The scattering parameter of the finite-range potential 1/√r + 1 in two dimensions, |m| = 1, bounded by its Born series

In the continuum in two dimensions, H = −∇² + g v(r) (ħ = 1, mass ½), with v(r) = 1/√r + 1 for r < 1 and v = 0 beyond. At zero energy and |m| = 1 the radial function R approaches r − a/r. How tightly do N Born terms confine a at g = 60 and g = −1.5, and what changes with |m| = 2?

Bounds are rounded outwards (lower ones down, upper ones up), as is the limit on the eigenvalues x, but coefficients in formulas go to the nearest. Percentages, except shares of μ, come from the printed numbers.

Expand R/r = Σ(−g)ⁿfₙ from the free solution f₀ = 1. Later orders are bounded and solve −fₙ₊₁″ − 3fₙ₊₁′/r = v fₙ with fₙ₊₁′(1) = −2fₙ₊₁(1). Then a = m₀g − m₁g² + m₂g³ − …, with mₙ = fₙ₊₁(1).

v f₀ = 1/√r + 1
f₁ = 7/12 − 4r^(3/2)/21 − r²/8
m₀ = 15/56 ≈ 0.2678571
v f₁ = 7/(12√r) + 7/12 − 4r/21 − 53r^(3/2)/168 − r²/8
f₂ = 6995/28224 − r^(3/2)/9 − 7r²/96 + 4r³/315 + 53r^(7/2)/3234 + r⁴/192
m₁ = 259/2640 ≈ 0.09810606
v f₂ = 6995/(28224√r) + 6995/28224 − r/9 − 53r^(3/2)/288 − 7r²/96 + 4r^(5/2)/315 + 1411r³/48510 + 745r^(7/2)/34496 + r⁴/192
f₃ = 42752273/439084800 − 6995r^(3/2)/148176 − 6995r²/225792 + r³/135 + 53r^(7/2)/5544 + 7r⁴/2304 − 16r^(9/2)/36855 − 1411r⁵/1697850 − 149r^(11/2)/284592 − r⁶/9216
m₂ ≈ 0.03728780
m₃ ≈ 0.01426607, m₄ ≈ 0.005465293, m₅ ≈ 0.002094310, m₆ ≈ 0.0008025894

These are moments of a positive measure μ on the eigenvalues x of the Birman–Schwinger kernel K = √v (−∇²)⁻¹ √v, and a = ∫ g dμ/(1 + gx). Here Tr K = 7/12 ≈ 0.58333 and Tr K² = 731/4704 ≈ 0.15540, which exceeds each x², so 0 < x < 1/2.5. For g > −2.5, Jensen's inequality for dμ shows that (15g/56)/(1 + 1813g/4950) is below a for repulsion and above it for attraction. For x dμ it gives a ≤ 15g/56 − (259g²/2640)/(1 + 0.380076g). For (1 − 2.5x)dμ, whose mean is (m₁ − 2.5m₂)/(m₀ − 2.5m₁) ≈ 0.216296, it gives a ≥ 0.0491921g/(1 + 0.216296g) + 0.218665g/(1 + 2g/5). With m₀m₂ − m₁² ≈ 0.00036301, m₀m₃ − m₁m₂ ≈ 0.00016311 and m₁m₃ − m₂² ≈ 9.2080×10⁻⁶, the two-point Gauss rule sharpens the first formula to (15g/56 + 0.0222509g²)/(1 + 0.449333g + 0.0253660g²). Decimals are shown rounded, while these formulas, the Born sums and the bounds use unrounded ones. The tables use such rules for N moments, fixing nodes at the ends of the range as needed (Radau, Lobatto), and gaps are relative to a as found by direct integration.

At g = 60 the series diverges, its radius being below m₀/m₁ ≈ 2.730:
N | Born sum | lower | upper | gap
1 | 16.07 | 0.642 | 16.1 | 1870%
2 | −337.1 | 0.699 | 1.95 | 151%
3 | 7717 | 0.735 | 1.235 | 60%
4 | −177200 | 0.806 | 1.138 | 40%
5 | 4073000 | 0.808 | 0.852 | 5.3%
6 | −9.364×10⁷ | 0.8246 | 0.849 | 3.0%
7 | 2.153×10⁹ | 0.8248 | 0.8284 | 0.44%
Direct integration (uncertified) gives 0.8270, so the upper bound has 94% of the slack at N = 4. The hard sphere's a ≤ 1 beats the upper bound up to N = 4.

At g = −1.5 the sector has no bound state, since 1.5 < 2.5:
N | Born sum | lower | upper | gap
1 | −0.4018 | −1.005 | −0.401 | 66%
2 | −0.6225 | −0.954 | −0.891 | 6.9%
3 | −0.7484 | −0.930 | −0.9152 | 1.6%
4 | −0.8206 | −0.9208 | −0.918153 | 0.29%
5 | −0.8621 | −0.918272 | −0.9182021 | 0.0076%
6 | −0.8860 | −0.9182072 | −0.918204222 | 0.00032%
Direct integration (uncertified) gives −0.918204245, so the four-term sum misses by 11% and the Gauss rule by 0.0056%.

With |m| = 2, R approaches r² − a/r², R/r² = Σ(−g)ⁿfₙ, f₀ = 1 and −fₙ₊₁″ − 5fₙ₊₁′/r = v fₙ with fₙ₊₁′(1) = −4fₙ₊₁(1):
v f₀ = 1/√r + 1
f₁ = 7/24 − 4r^(3/2)/33 − r²/12
m₀ = 23/264 ≈ 0.08712121
v f₁ = 7/(24√r) + 7/24 − 4r/33 − 9r^(3/2)/44 − r²/12
f₂ = 1223/22176 − 7r^(3/2)/198 − 7r²/288 + 4r³/693 + 3r^(7/2)/385 + r⁴/384
m₁ = 5171/443520 ≈ 0.01165900
m₂ ≈ 0.001679140, m₃ ≈ 0.0002464736
Now Tr K = 7/24 ≈ 0.29167 and Tr K² = 373/14784 ≈ 0.025230, so 0 < x < 1/6.2. For g > −6.2, 0.0310171g/(1 + 0.0841455g) + 0.0561041g/(1 + 5g/31) ≤ a ≤ 23g/264 − (5171g²/443520)/(1 + 0.144021g). At g = 60 that is 0.622 ≤ a ≤ 0.874, around the integrated 0.685, a gap of 37% instead of 60%. The Gauss rule (23g/264 + 0.00429056g²)/(1 + 0.183073g + 0.00522617g²) gives a ≥ 0.671. Numerically, the largest x is 1/6.757 instead of 1/2.609, and its share of μ 87% instead of 95%.